Interstitial ordering on the NbO net, with a hard core, V₄, V₄′ and V₅

The infinite NbO net consists of the integer points (x, y, z) with one or two odd coordinates, with metric R² = x² + y² + z². Each site has an occupation n = 0 or 1, and H = Σ V nᵢnⱼ, counting each pair once, with couplings labelled by symmetry class. No two particles may form a pair of class 1, 2 or 3. The particles model guest atoms in the octahedral holes of a bcc metal, ignoring any lower symmetry of the host.

class | R² | example | pairs per site
1 | 1 | (1,0,0) to (1,1,0) | 2
2 | 2 | (1,0,0) to (0,1,0) | 4
3 | 3 | (1,1,0) to (0,0,1) | 4
4 | 4 | (0,1,0) to (2,1,0), a site at its midpoint | 2
4′ | 4 | (−1,0,0) to (1,0,0), no site at its midpoint | 1
5 | 5 | (−1,0,0) to (1,1,0) | 8

Bound the least energy per site E₀ at each filling θ from 0 to close packing, for (V₄, V₄′, V₅) = (−3, 1, 1), (12, −13, −4) and (10, −7, 8).

With spatial averages θ = ⟨n⟩ and P = ⟨nᵢnⱼ⟩, the energy per site is E = 2V₄P₄ + V₄′P₄′ + 8V₅P₅. An inequality that holds in every state of a small cluster can be averaged over all the cluster's symmetry images. That makes it a linear constraint on these moments in any configuration, periodic or not. Below, a, b, c, … are the values on a cluster's sites, in order, and brackets give the classes of their pairs. Coexisting domains of two structures attain the chord between their points (θ, E). Kanamori's method proves a chord to be E₀ by writing E minus the chord as a sum of nonnegative terms.

For (−3, 1, 1), E = −6P₄ + P₄′ + 8P₅. A search of periodic cells suggests these structures, with moments (θ, P₄, P₄′, P₅):
I: the empty lattice; (0, 0, 0, 0); E = 0
II: particles only where 3x + 3y + 2z ≡ 0 mod 6 (9-site cell); (1/9, 1/9, 0, 0); E = −2/3
III: particles only at (0,1,0), with periods (2,0,0), (0,2,0), (0,0,2) (6-site cell); (1/6, 1/6, 1/6, 0); E = −5/6

On the pair a (0,1,0), b (2,1,0) [in class 4], L₁ = ⟨b(1−a)⟩ = θ − P₄ ≥ 0.
Chord I–II is exact, as E + 6θ = 6L₁ + P₄′ + 8P₅ ≥ 0.
On the 9-site cluster a (0,0,−1), b (0,−1,0), c (−1,0,0), d (1,0,0), e (0,1,0), f (1,1,0), g (0,0,1), k (1,0,1), l (0,1,1) [ab, ac, ad, ae, af, bc, bd, bg, bk, ce, cg, cl, de, df, dg, dk, dl, ef, eg, ek, el, fg, fk, fl, gk, gl, kl excluded; ag, be, cd in class 4′; ak, al, bf, bl, cf, ck in 5], the integer N = a+b+c+d+e+f+g+k+l has ⟨N⟩ = 9θ and ⟨N²⟩ = 9θ + 6P₄′ + 12P₅, so (N−1)(N−2) ≥ 0 gives L₂ = 1 − 9θ + 3P₄′ + 6P₅ ≥ 0.
Chord II–III is exact, as E − (−3θ − 1/3) = 6L₁ + (1/3)L₂ + 6P₅ ≥ 0.
On the tetrahedron a (−1,0,0), b (1,0,0), c (1,1,0), d (1,0,1) [bc, bd, cd excluded; ab in 4′; ac, ad in 5], N = b+c+d−a has ⟨N⟩ = 2θ and ⟨N²⟩ = 4θ − 2P₄′ − 4P₅, so N(N−1) ≥ 0 gives L₃ = θ − P₄′ − 2P₅ ≥ 0.
Also 1/6 − θ = (1/6)L₂ + (1/2)L₃, so III is close-packed.

So at chemical potential μ the ground state has θ = 1/9 for −6 < μ < −3. A linear program at fixed θ also bounds E₀, starting from the range that the one-site moment leaves each term alone (Fréchet's inequalities). The table gives its bound at the θ of II and III as larger clusters are admitted, and the worst gap there, relative to |E| = 5/6 of III.

θ | 1/9 | 1/6 | gap
each term alone (Fréchet) | −2/3 | −1 | 20%
plus L on ≤ 4 sites | −2/3 | −1 | 20%
plus L on ≤ 9 sites | −2/3 | −5/6 | 0

For (12, −13, −4), E = 24P₄ − 13P₄′ − 32P₅. The candidates are:
I: θ = 0, E = 0
IV: particles only at (2,1,0), (2,3,0), (0,0,1), (1,2,2), (3,2,2), (0,0,3), with periods (4,0,0), (0,4,0), (0,0,4) (48-site cell); (1/8, 0, 1/8, 0); E = −13/8
V: particles only at (0,0,−1), (2,0,−1), (1,2,−1), (−1,2,0), (3,2,0), (0,0,1), (2,0,1), (1,2,1), (1,4,1), (4,1,2), (0,1,3), (2,1,3), with periods (3,3,3), (3,−3,3), (−3,3,3) (81-site cell); (4/27, 1/27, 2/27, 1/27); E = −34/27
VI: particles only at (0,0,1), (1,0,3), with periods (2,0,0), (0,2,2), (0,2,−2) (12-site cell); (1/6, 1/12, 0, 1/12); E = −2/3

On a (1,0,0), b (0,1,0), c (1,1,0), d (2,1,0), e (1,2,0), f (1,1,2) [ab, ac, ad, bc, be, cd, ce, de excluded; ae, bd in 4; cf in 4′; af, bf, df, ef in 5], N = a+b+c+d+e−f has ⟨N⟩ = 4θ and ⟨N²⟩ = 6θ + 4P₄ − 2P₄′ − 8P₅, so N(N−1) ≥ 0 gives L₄ = θ + 2P₄ − P₄′ − 4P₅ ≥ 0.
Chord I–IV is exact, as E + 13θ = 10L₃ + 3L₄ + 18P₄ ≥ 0.
On a (0,−1,−1), b (0,0,−1), c (1,0,−1), d (2,0,−1), e (0,1,−1), f (0,−1,0), g (1,−1,0), k (2,−1,0), l (1,0,0), m (0,1,0), o (1,1,0), p (2,1,0), r (0,−1,1), s (0,0,1), t (1,0,1), u (2,0,1), v (0,1,1), add these lines, whose means follow the arrows:
  −(b + f + m + s) − 2(d + k + p + u) − 3(c + g + o + t) − 4l → −28θ
  2(bd + ct + fk + go + mp + su) + ae + ar + ev + rv → 16P₄
  −2(bs + fm) → −4P₄′
  ad + ak + cu + de + dt + ep + gp + ko + kr + pv + ru + uv − 2(am + as + br + bv + ef + es + fv + mr) → −4P₅
  bk + bp + df + dm + fu + ks + mu + ps − (ao + at + cr + cv + eg + et + gv + or) → 0, in a further class 6, with R² = 6
Over 281 allowed states the least sum is −4, so L₅ = 1 − 7θ + 4P₄ − P₄′ − P₅ ≥ 0.
Chord IV–V is exact, as E − ((79/5)θ − 18/5) = (23/5)L₃ + (24/5)L₄ + (18/5)L₅ ≥ 0.
On a (0,0,−1), b (1,0,−1), c (0,−1,0), d (1,−1,0), e (1,0,0), f (0,1,0), g (1,1,0), k (0,0,1), l (1,0,1) [ab, ac, ad, ae, af, ag, bc, bd, be, bf, bg, cd, ce, ck, cl, de, dk, dl, ef, eg, ek, el, fg, fk, fl, gk, gl, kl excluded; bl, dg in 4; ak, cf in 4′; al, bk, cg, df in 5], N = a+b+c+d+e+f+g+k+l has ⟨N⟩ = 9θ and ⟨N²⟩ = 9θ + 4P₄ + 4P₄′ + 8P₅, so (N−1)(N−2) ≥ 0 gives L₆ = 1 − 9θ + 2P₄ + 2P₄′ + 4P₅ ≥ 0.
Chord V–VI is not proved: E − (32θ − 117/19) = (298/19)L₃ + (75/19)L₄ + (36/19)L₅ + (81/19)L₆ ≥ 0 falls 3/19 short, at moments (3/19, 1/19, 1/19, 1/19) for which no structure was found.
So θ = 1/8 for −13 < μ < 79/5. This leaves out the structures next to an unproved chord. At θ = 1/8 the linear program's bound, with Fréchet's inequalities always kept, drops from −13/8 to −2 without L₄. No other single L matters there.

For (10, −7, 8), E = 20P₄ − 7P₄′ + 64P₅. The candidates are:
I: θ = 0, E = 0
IV: θ = 1/8, E = −7/8
VII: particles only at (0,1,0), (1,0,2), with periods (2,0,0), (0,2,0), (0,0,4) (12-site cell); (1/6, 1/12, 1/6, 0); E = 1/2

Chord I–IV is exact, as E + 7θ = 7L₃ + 20P₄ + 78P₅ ≥ 0.
Chord IV–VII is exact, as E − (33θ − 5) = 2L₃ + 5L₅ + 73P₅ ≥ 0.
So θ = 1/8 for −7 < μ < 33.

The searches whose results were kept took 0.6 s, with candidate clusters and inequalities already listed.